Three-index conditions on a few orbitals: nitromethane (CH₃NO₂) with N–O at 1.5 Å, (6e, 6o)

The model geometry is Cs, with these bond lengths in Å: C–N 1.49; each N–O 1.21; C–H1, C–H3 1.09; C–H2 1.09. Angles: O1–N–C 117°, H2–C–N 107°, H1–C–N 108°. Dihedrals: H2–C–N–O1 −89°, H1–C–N–O1 30°, H3–C–N–O1 152°. From there N–O1 and N–O2 are set to 1.5 Å, the pieces moving rigidly. H is the Coulomb Hamiltonian of 6 electrons in the 6 natural orbitals of a ¹A′ CASSCF/cc-pVDZ solution, with 13 inner orbitals (9 a′, 4 a″) kept full. This finite model is defined by its integrals in double precision, and its lower bounds say nothing about the continuum.

Orbitals (Cs labels; main atomic weights):
1 (a′): σ(N–O); O 2p 43%, N 2p 40%
2 (a″): σ(N–O); O 2p 61%, N 2p 39%
3 (a″): nonbonding; O 2p 100%
4 (a′): π*(N–O); O 2p 64%, N 2p 33%
5 (a′): σ*(N–O); O 2p 55%, N 2s 22%
6 (a″): σ*(N–O); N 2p 51%, O 2p 39%

The determinant Φ with occupations |222000⟩ lies at −243.4626 hartree. E is H's lowest singlet eigenvalue, in millihartree (mEh) from there, and −E will be called the correlation energy. On which orbitals must T1 and T2′ be imposed to mend the DQG lower bound?

Energy bounds are rounded outwards (lower ones down, upper ones up). The gaps and percentages that follow come from the printed numbers.

⟨H⟩ is linear in the one- and two-electron density matrices (the moments), so its minimum under conditions that every state obeys is a lower bound, here certified in interval arithmetic. The minimizing moments are called the optimum. With annihilators a, occupations n = a†a and their total N, ⟨B†B⟩ ≥ 0 for any linear combination B of monomials aa (D), a†a† (Q) or a†a (G). For aaa (T1) or a†aa (T2), the three-electron terms cancel in ⟨B†B + BB†⟩ ≥ 0. T2′ is ⟨B†B + CC†⟩ ≥ 0, where C is of type a†aa and B adds single annihilators to it. The moments are spin-invariant, and obey the sum rules ⟨X(N − 6)⟩ = ⟨XS_z⟩ = 0 for X = 1 or a†a.

Full CI (92 ¹A′ functions) gives a state Ψ with the leading weights |222000⟩ 0.801, |220200⟩ 0.117, |211110⟩ 0.018, |112011⟩ 0.013, |202002⟩ 0.0065, |112101⟩ 0.0060 and occupations 1.938, 1.922, 1.716, 0.298, 0.079, 0.047. Ψ proves E ≤ −207.073 and is numerically exact, so a lower bound's gap to that is its own slack. DQG gives E ≥ −226.14 in 0.07 s, a gap of 19.067 mEh, or 9.2% of the correlation energy.

Restricted to k orbitals, T1 and T2′ are matrices with one row for each operator, or k(2k² − k + 1) spin-adapted rows. The DQG optimum, with (uncertified) occupations 1.922, 1.912, 1.705, 0.304, 0.096, 0.061, violates them by over 10⁻⁵ on 3 of the 15 pairs, 14 of the 20 triples and 15 of the 15 quadruples of orbitals. An eigenvalue is the least value of a condition's mean square over B with coefficients of norm 1. Each line below adds the conditions on one of the most violated sets to DQG, or on all sets of a size at once, as separate matrices.
orbitals | rows | lowest eigenvalue | E ≥ | DQG gap closed
{2,4} | 14 | −0.0075 | −226.02 | 0.6%
{3,5} | 14 | −0.0036 | −226.13 | 0.1%
{2,4,5} | 48 | −0.011 | −225.82 | 1.7%
{2,3,5} | 48 | −0.0094 | −226.04 | 0.5%
{3,4,5} | 48 | −0.0092 | −225.60 | 2.8%
{2,3,4,5} | 116 | −0.022 | −222.75 | 18%
{1,2,3,4} | 116 | −0.015 | −223.64 | 13%
{1,3,4,5} | 116 | −0.014 | −224.14 | 10%
{2,4,5,6} | 116 | −0.013 | −224.76 | 7.2%
all pairs | 210 | – | −226.02 | 0.6%
all triples | 960 | – | −224.52 | 8.5%
all quadruples | 1740 | – | −219.86 | 33%

Now grow the best of those quadruples, 2 [σ(N–O)], 3 [nonbonding], 4 [π*(N–O)] and 5 [σ*(N–O)], by adding each time the orbital that exposes the lowest eigenvalue. The DQG optimum violates T1 on the set. Take B₁ = a₅↑a₄↓a₄↑, B₂ = a₅↑a₃↓a₃↑ and B₃ = a₄↑a₃↓a₃↑ (braces are anticommutators).
rounded mean of | Ψ | DQG
{B₁†, B₁} = n₄↑n₄↓n₅↑ + (1−n₄↑)(1−n₄↓)(1−n₅↑) = 1 − n₄↑ − n₄↓ − n₅↑ + n₄↑n₄↓ + n₄↑n₅↑ + n₄↓n₅↑ | 0.8224 | 0.8297
{B₂†, B₂} = n₃↑n₃↓n₅↑ + (1−n₃↑)(1−n₃↓)(1−n₅↑) | 0.1428 | 0.1394
{B₃†, B₃} = n₃↑n₃↓n₄↑ + (1−n₃↑)(1−n₃↓)(1−n₄↑) | 0.0090 | 0.0024
{B₁†, B₂} = [n₅↑ + (1−n₅↑)]a†₄↑a†₄↓a₃↓a₃↑ = a†₄↑a†₄↓a₃↓a₃↑ | −0.3212 | −0.3273
{B₁†, B₃} = [n₄↑ + (1−n₄↑)]a†₄↓a†₅↑a₃↓a₃↑ = a†₄↓a†₅↑a₃↓a₃↑ | 0.0331 | 0.0225
{B₂†, B₃} = [n₃↑n₃↓ − (1−n₃↑)(1−n₃↓)]a†₅↑a₄↑ = −(1 − n₃↑ − n₃↓)a†₅↑a₄↑ | −0.0221 | −0.0183
For B = B₁ + 3B₂ + 4B₃, the last column gives ⟨B†B + BB†⟩ = 0.8297 + 9×0.1394 + 16×0.0024 − 6×0.3273 + 8×0.0225 − 24×0.0183 = −0.1003, against 0.0588 in Ψ.
The DQG optimum violates T2′ on the set. Take B₁ = a†₂↓a₄↓a₃↑ and B₂ = a†₂↑a₄↑a₃↑.
rounded mean of | Ψ | DQG
{B₁†, B₁} = (1−n₂↓)n₃↑n₄↓ + n₂↓(1−n₃↑)(1−n₄↓) = n₂↓ − n₂↓n₃↑ − n₂↓n₄↓ + n₃↑n₄↓ | 0.010 | 0.004
{B₂†, B₂} = (1−n₂↑)n₃↑n₄↑ + n₂↑(1−n₃↑)(1−n₄↑) | 0.006 | 0.001
{B₁†, B₂} = −[n₃↑ + (1−n₃↑)]a†₂↑a†₄↓a₄↑a₂↓ = −a†₂↑a†₄↓a₄↑a₂↓ | −0.003 | −0.007
In the last column the cross term's size exceeds the Cauchy–Schwarz limit √(0.004×0.001) = 0.002. For B = B₁ + B₂, ⟨B†B + BB†⟩ = 0.004 + 0.001 − 2×0.007 = −0.009, against 0.010 in Ψ. With 116 rows on {2,3,4,5} (0.09 s), E ≥ −222.75: 18% of the DQG gap is closed.

Adding orbital 1 or 6 would expose an eigenvalue of −0.017 or −0.015, so 1 [σ(N–O)] is next. The previous optimum violates T1 on the enlarged set. For B = a₄↑a₃↑a₁↑, {B†, B} = n₁↑n₃↑n₄↑ + (1−n₁↑)(1−n₃↑)(1−n₄↑) = 1 − n₁↑ − n₃↑ − n₄↑ + n₁↑n₃↑ + n₁↑n₄↑ + n₃↑n₄↑ has the mean 0.001 in Ψ, but −0.004 in that optimum.
The previous optimum violates T2′ on the enlarged set. Take B₁ = a†₃↓a₃↑a₁↑ and B₂ = a†₃↓a₄↑a₃↑.
rounded mean of | Ψ | optimum
{B₁†, B₁} = n₁↑n₃↑(1−n₃↓) + (1−n₁↑)(1−n₃↑)n₃↓ = n₃↓ + n₁↑n₃↑ − n₁↑n₃↓ − n₃↑n₃↓ | 0.0099 | 0.0099
{B₂†, B₂} = n₃↑(1−n₃↓)n₄↑ + (1−n₃↑)n₃↓(1−n₄↑) | 0.0035 | 0.0082
{B₁†, B₂} = −[n₃↑(1−n₃↓) − (1−n₃↑)n₃↓]a†₁↑a₄↑ = −(n₃↑ − n₃↓)a†₁↑a₄↑ | −0.0028 | −0.0122
In the last column the cross term's size exceeds the Cauchy–Schwarz limit √(0.0099×0.0082) = 0.0090. For B = B₁ + B₂, ⟨B†B + BB†⟩ = 0.0099 + 0.0082 − 2×0.0122 = −0.0063, against 0.0078 in Ψ. With 230 rows on {1,2,3,4,5} (0.2 s), E ≥ −219.13: 37% of the DQG gap is closed.

Orbital 6 [σ*(N–O)] comes last. The previous optimum violates T1 on the enlarged set. Take B₁ = a₅↑a₃↑a₂↑ and B₂ = a₆↑a₃↑a₁↑.
rounded mean of | Ψ | optimum
{B₁†, B₁} = n₂↑n₃↑n₅↑ + (1−n₂↑)(1−n₃↑)(1−n₅↑) = 1 − n₂↑ − n₃↑ − n₅↑ + n₂↑n₃↑ + n₂↑n₅↑ + n₃↑n₅↑ | 0.0151 | 0.0171
{B₂†, B₂} = n₁↑n₃↑n₆↑ + (1−n₁↑)(1−n₃↑)(1−n₆↑) | 0.0156 | 0.0132
{B₁†, B₂} = [n₃↑ + (1−n₃↑)]a†₂↑a†₅↑a₆↑a₁↑ = a†₂↑a†₅↑a₆↑a₁↑ | −0.0149 | −0.0166
In the last column the cross term's size exceeds the Cauchy–Schwarz limit √(0.0171×0.0132) = 0.0150. For B = B₁ + B₂, ⟨B†B + BB†⟩ = 0.0171 + 0.0132 − 2×0.0166 = −0.0029, against 0.0009 in Ψ.
The previous optimum violates T2′ on the enlarged set. Take B₁ = a†₄↓a₆↑a₁↑, B₂ = a†₄↓a₅↑a₂↑ and B₃ = a†₁↓a₂↑a₁↑.
rounded mean of | Ψ | optimum
{B₁†, B₁} = n₁↑(1−n₄↓)n₆↑ + (1−n₁↑)n₄↓(1−n₆↑) = n₄↓ − n₁↑n₄↓ + n₁↑n₆↑ − n₄↓n₆↑ | 0.0188 | 0.0197
{B₂†, B₂} = n₂↑(1−n₄↓)n₅↑ + (1−n₂↑)n₄↓(1−n₅↑) | 0.0150 | 0.0162
{B₃†, B₃} = n₁↑(1−n₁↓)n₂↑ + (1−n₁↑)n₁↓(1−n₂↑) | 0.0053 | 0.0060
{B₁†, B₂} = [(1−n₄↓) + n₄↓]a†₁↑a†₆↑a₅↑a₂↑ = a†₁↑a†₆↑a₅↑a₂↑ | −0.0149 | −0.0166
{B₁†, B₃} = [n₁↑ + (1−n₁↑)]a†₁↓a†₆↑a₄↓a₂↑ = a†₁↓a†₆↑a₄↓a₂↑ | 0.0038 | 0.0083
{B₂†, B₃} = −[n₂↑ + (1−n₂↑)]a†₁↓a†₅↑a₄↓a₁↑ = −a†₁↓a†₅↑a₄↓a₁↑ | −0.0022 | −0.0018
For B = B₁ + B₂ − B₃, the last column gives ⟨B†B + BB†⟩ = 0.0197 + 0.0162 + 0.0060 − 2×0.0166 − 2×0.0083 + 2×0.0018 = −0.0043, against 0.0061 in Ψ. With 402 rows on {1,2,3,4,5,6} (0.4 s), E ≥ −208.861: 91% of the DQG gap is closed, and 1.788 mEh (0.86% of the correlation energy) is left.

Leaving one orbital out loses part of the full gain, from DQG to T1 and T2′ on all orbitals:
orbital | occupation in Ψ | E ≥ | share of the full gain lost
1 [σ(N–O)] | 1.938 | −220.22 | 66%
2 [σ(N–O)] | 1.922 | −222.39 | 78%
3 [nonbonding] | 1.716 | −220.20 | 66%
4 [π*(N–O)] | 0.298 | −222.14 | 77%
5 [σ*(N–O)] | 0.079 | −222.19 | 77%
6 [σ*(N–O)] | 0.047 | −219.13 | 59%